Lowest energy at 3 flux quanta per cell in a rectangular lattice with plane group p2gg

A spinless charge in the infinite plane has H = (−i∇ − A)² + V, with

V = 0.5 C₁ − 0.8 C₂
C₁ = sin 2x sin y
C₂ = sin x sin 2y

The coordinates are the phases bᵢ·r of the cell's reciprocal basis, so ∇² = ∂x² + 2∂y², with energies in units of ħ²b₁²/2m. Reciprocal vectors G = (h, j) have integer entries, and |G|² = h² + 2j². Lengths are in units of 1/b₁. The field B = curl A is uniform, and B times the cell's area is 2π × 3. Bound the bottom E₀ of the spectrum.

Bounds are rounded outwards (lower ones down, upper ones up) unless marked ≈, and the factors exp(−X/2) and √(1 − exp(−X)) below are rounded up. Percentages come from the printed numbers.

The cell's area is 4π²/√2, so B ≈ 0.6752372, and without V the Landau levels are (2n + 1)B. Term by term V ≥ −(0.5×1 + 0.8×1) = −1.3, and subdividing the cell proves V ≥ v = −1.02. Hence E₀ ≥ B + v ≥ −0.3448. By the diamagnetic inequality, E₀ is also at least its value with no field, which plane waves put above −0.0283. To mix the two, let K = (−i∇ − A)² ≥ B and write H = 0.8K + (0.2K + V). The bracket is at least the bottom of −0.2∇² + V, which plane waves put above −0.1449. So E₀ ≥ 0.8B − 0.1449 ≥ 0.3952, better than either.

Let P project on the lowest Landau level. It turns a wave exp(iG·r) into exp(−X/2) times a unitary, with X = |G|²/2B. These are the waves of V and V²:

wave | G² | sum of coefficients' sizes ≤ | X | exp(−X/2) ≤
C₁ | 6 | 1 | 4.44 | 0.109
C₂ | 9 | 1 | 6.66 | 0.036
C₃ = cos x cos y | 3 | 1 | 2.22 | 0.330
C₄ = cos 2x | 4 | 1 | 2.96 | 0.228
C₅ = cos 2y | 8 | 1 | 5.92 | 0.052
C₆ = cos 3x cos y | 11 | 1 | 8.145 | 0.018
C₇ = cos 4x | 16 | 1 | 11.8 | 0.003
C₈ = cos x cos 3y | 19 | 1 | 14.1 | 0.001
C₉ = cos 4x cos 2y | 24 | 1 | 17.8 | 0.001
C₁₀ = cos 3x cos 3y | 27 | 1 | 20.0 | 0.001
C₁₁ = cos 4y | 32 | 1 | 23.7 | 0.001
C₁₂ = cos 2x cos 4y | 36 | 1 | 26.7 | 0.001

So ‖PVP‖ ≤ 0.5×0.109 + 0.8×0.036 = 0.0833. Each wave leaks out of the level with amplitude √(1 − exp(−X)), so the squared coupling to higher levels is at most (0.5×0.995 + 0.8×1)² ≤ 1.684. It's also at most ‖PV²P‖, and
V² = 0.2225 − 0.2 C₃ − 0.16 C₄ − 0.0625 C₅ + 0.2 C₆ − 0.0625 C₇ + 0.2 C₈ + 0.0625 C₉ − 0.2 C₁₀ − 0.16 C₁₁ + 0.16 C₁₂
makes that at most 0.2225 + 0.2×0.33 + 0.16×0.228 + 0.0625×0.052 + 0.2×0.018 + 0.0625×0.003 + 0.2×0.001 + 0.0625×0.001 + 0.2×0.001 + 0.16×0.001 + 0.16×0.001 ≤ 0.333. The two blocks of H are at least B − 0.0833 ≥ 0.59193 and 3B + v ≥ 1.00571. The 2×2 matrix with that diagonal and squared coupling 0.333 gives E₀ ≥ 0.1857, which is no improvement. From above, the level's Gaussian state damps each wave by exp(−X). Centred at (1/3, 4/3)π, where C₁ ≈ −0.75 and C₂ ≈ 0.75, it gives E₀ ≤ 0.6701.

The unitaries for (1, 0) and (0, 1) commute up to exp(±2πi × 1/3), so they reduce to 3×3 clock and shift matrices, times phases exp(iθ₁) and exp(iθ₂). Now let P keep N levels. At each θ, Ritz's method gives an upper bound. Any E < (2N + 1)B + v is a lower one if no eigenvalue falls below it on subtracting [PV²P − (PVP)²]/[(2N + 1)B + v − E] (Schur). The best state's energy is stationary in θ, so a grid of half-spacing δ misses it by at most ½Σ|V(G)|(|h| + |j|)²δ² ≈ 5.85δ², an allowance that the lower bounds include.

N | (2N + 1)B + v | E₀ ≥ | E₀ ≤ | width/(B − E₀) | allowance for θ | time
1 | 1.01 | 0.2803 | 0.6246 | 428% | 0.0022 | 3.0 s
2 | 2.36 | 0.5070 | 0.6240 | 146% | 0.0022 | 3.0 s
4 | 5.06 | 0.5748 | 0.6117 | 46% | 0.0022 | 3.2 s
8 | 10.46 | 0.5931 | 0.6011 | 9.9% | 2.7×10⁻⁵ | 9.9 s
20 | 26.66 | 0.594788 | 0.594827 | 0.049% | 2.7×10⁻⁵ | 26 s

So 0.594788 ≤ E₀ ≤ 0.594827, and the lattice lowers the energy by between 0.080410 and 0.080450. The table's percentages take B − E₀ as 0.080410. The lowest level's upper bound alone finds 63% of the proved 0.080410. At other fields:

flux quanta | B | E₀ | B − E₀
0 | 0 | [−0.0283, −0.0282] | [0.0282, 0.0283]
2 | 0.45016 | [0.3951, 0.4002] | [0.0499, 0.0551]
3 | 0.6752372 | [0.594788, 0.594827] | [0.080410, 0.080450]
6 | 1.35047 | [1.1542, 1.1544] | [0.1960, 0.1963]